Extended Bose–Hubbard model on the hexagonal close-packed lattice at filling 1/3

Each site of the infinite hexagonal close-packed lattice holds any number of bosons, n = b†b. A site has 6 in-plane bonds and 6 interlayer bonds.
H = −Σ_in-plane K_ij − Σ_interlayer K_ij + (3/2) Σ_in-plane n_i n_j + (3/2) Σ_interlayer n_i n_j + Σ u_i, with K_ij = b_i†b_j + h.c. and u = 30n(n − 1).
Bound e, the lowest energy per site at mean density ⟨n⟩ = 1/3.

Bounds and percentage ranges are rounded outwards (lower ends down, upper ends up). Gaps and other percentages come from the printed numbers.

Anderson's bound writes H as a sum of overlapping cluster Hamiltonians h, each at least its lowest level. A chemical potential handles the density: replacing u by v = u + 12n shifts e by 4. Each h conserves N = Σ n, so small N can be diagonalized (levels at or near the minimum are rounded down, to certified floors). For the tail of large N, h is bounded by a sum of one-site floors, since ±K_ij ≤ n_i + n_j, and n_i n_j ≥ 0.
An in-plane bond has h = −K₁₂ + (3/2)n₁n₂ + (1/12)(v₁ + v₂). On |1, 1⟩, |2, 0⟩ (symmetrized) it is [7/2, −2; −2, 7]. For N = 0…2 the lowest levels are 0, −0.0001, 2.592. For whole n the floor is 2.5n² − 2.5n ≥ 0 on each end, so h ≥ 0 for all N.
An interlayer bond has the same h as an in-plane bond.
So e ≥ −4 + 3 × (−0.0001) + 3 × (−0.0001) ≥ −4.001.

For the star of bonds around a site, let h be 0.52u + 0.52n at the centre, plus the mean of 0.24u − 0.08n − 3K + 4.5n n_centre over its 6 in-plane neighbours, plus the mean of 0.24u − 0.08n − 3K + 4.5n n_centre over its 6 interlayer neighbours. For N = 0…7 the lowest levels are 0, −1.499, −1.928, −2.142, −2.23, −2.2292, −2.158, −2.027, and none is below −1.844 from there to N = 18. For whole n the floor is 15.6n² − 21.08n ≥ 2n − 7.48 on the centre, 1.2n² − (257/150)n ≥ 2n − 197/75 on each of 6 tips and 1.2n² − (257/150)n ≥ 2n − 197/75 on each of 6 tips, so h ≥ 2N − 39, which is at least −1 from N = 19 on. The stars add up to H with u replaced by u + 0.36n, so e ≥ −0.12 − 2.23 ≥ −2.350.

Trial states bound e from above. The best Gutzwiller product of one-site states that was found has probabilities P(0), P(1), … ≈ 0.671, 0.324, 0.005, <0.001, … with |⟨b⟩| = 0.52. From its unrounded amplitudes, on-site energy 0.2717, neighbours' interaction 1 and hopping −3.2565 give e ≤ −1.984. Products of clusters of 2 sites, holding 1/6 of the interlayer bonds, give −1.995. Those of 3 sites, holding 1/9 of the in-plane bonds and 2/9 of the interlayer bonds, give −2.006. Those of 4 sites, holding 1/4 of the in-plane bonds and 1/4 of the interlayer bonds, give −2.019.

In the table, a cluster's bonds first have equal weights within a class, each with its share of its ends. Then each u, n, K_ij and n_i n_j gets its own weight. The chemical potential is optimized for every entry. Sectors up to the listed N are certified one by one, on symmetric states, which hold the lowest level by Perron–Frobenius. A 4-clique is four mutually bonded sites. An asterisk means that the tail's floor is reached, so a higher N could do better. Gaps from the reweighted bounds to −2.019 are relative to T = 3.25, the size of the hopping energy in the cluster product.
clusters | sites | N ≤ | states in the largest sector | e ≥ (equal) | e ≥ (reweighted) | gap | seconds
bonds | 2, 2 | 24 | 13 | −4.001 | −4.001 | 61% | 0.2
triangles | 3, 3, 3 | 4 | 9 | −4.001 | −4.001 | 61% | 0.1
4-cliques | 4 | 5 | 16 | −3.054 | −3.054 | 32% | 0.06
stars | 13 | 17 | 20062 | −2.369 | −2.350* | 10% | 11

For the stars, leaving the weights of n or of u unoptimized gives −2.367 or −2.351. With all weights free, also making equivalent sites agree on every P(n) up to n = 4 adds nothing visible. Thus −2.350 ≤ e ≤ −2.019, and the Gutzwiller bound is too high by 1.0% to 12% of T.

With the hopping scaled by s, using reweighted 4-cliques:
s | e ≥ | Gutzwiller e ≤ | its largest |⟨b⟩|
1/4 | −0.351 | 0.312 | 0.49
1/2 | −1.231 | −0.418 | 0.50
3/4 | −2.134 | −1.185 | 0.51
5/4 | −3.988 | −2.812 | 0.53
3/2 | −4.933 | −3.662 | 0.54
2 | −6.847 | −5.418 | 0.55
As e is concave in s, the true hopping energy at s = 1 is at least (−6.847 + 2.019)/1 = −4.828 and at most (−2.019 + 0.351)/0.75 = −2.224.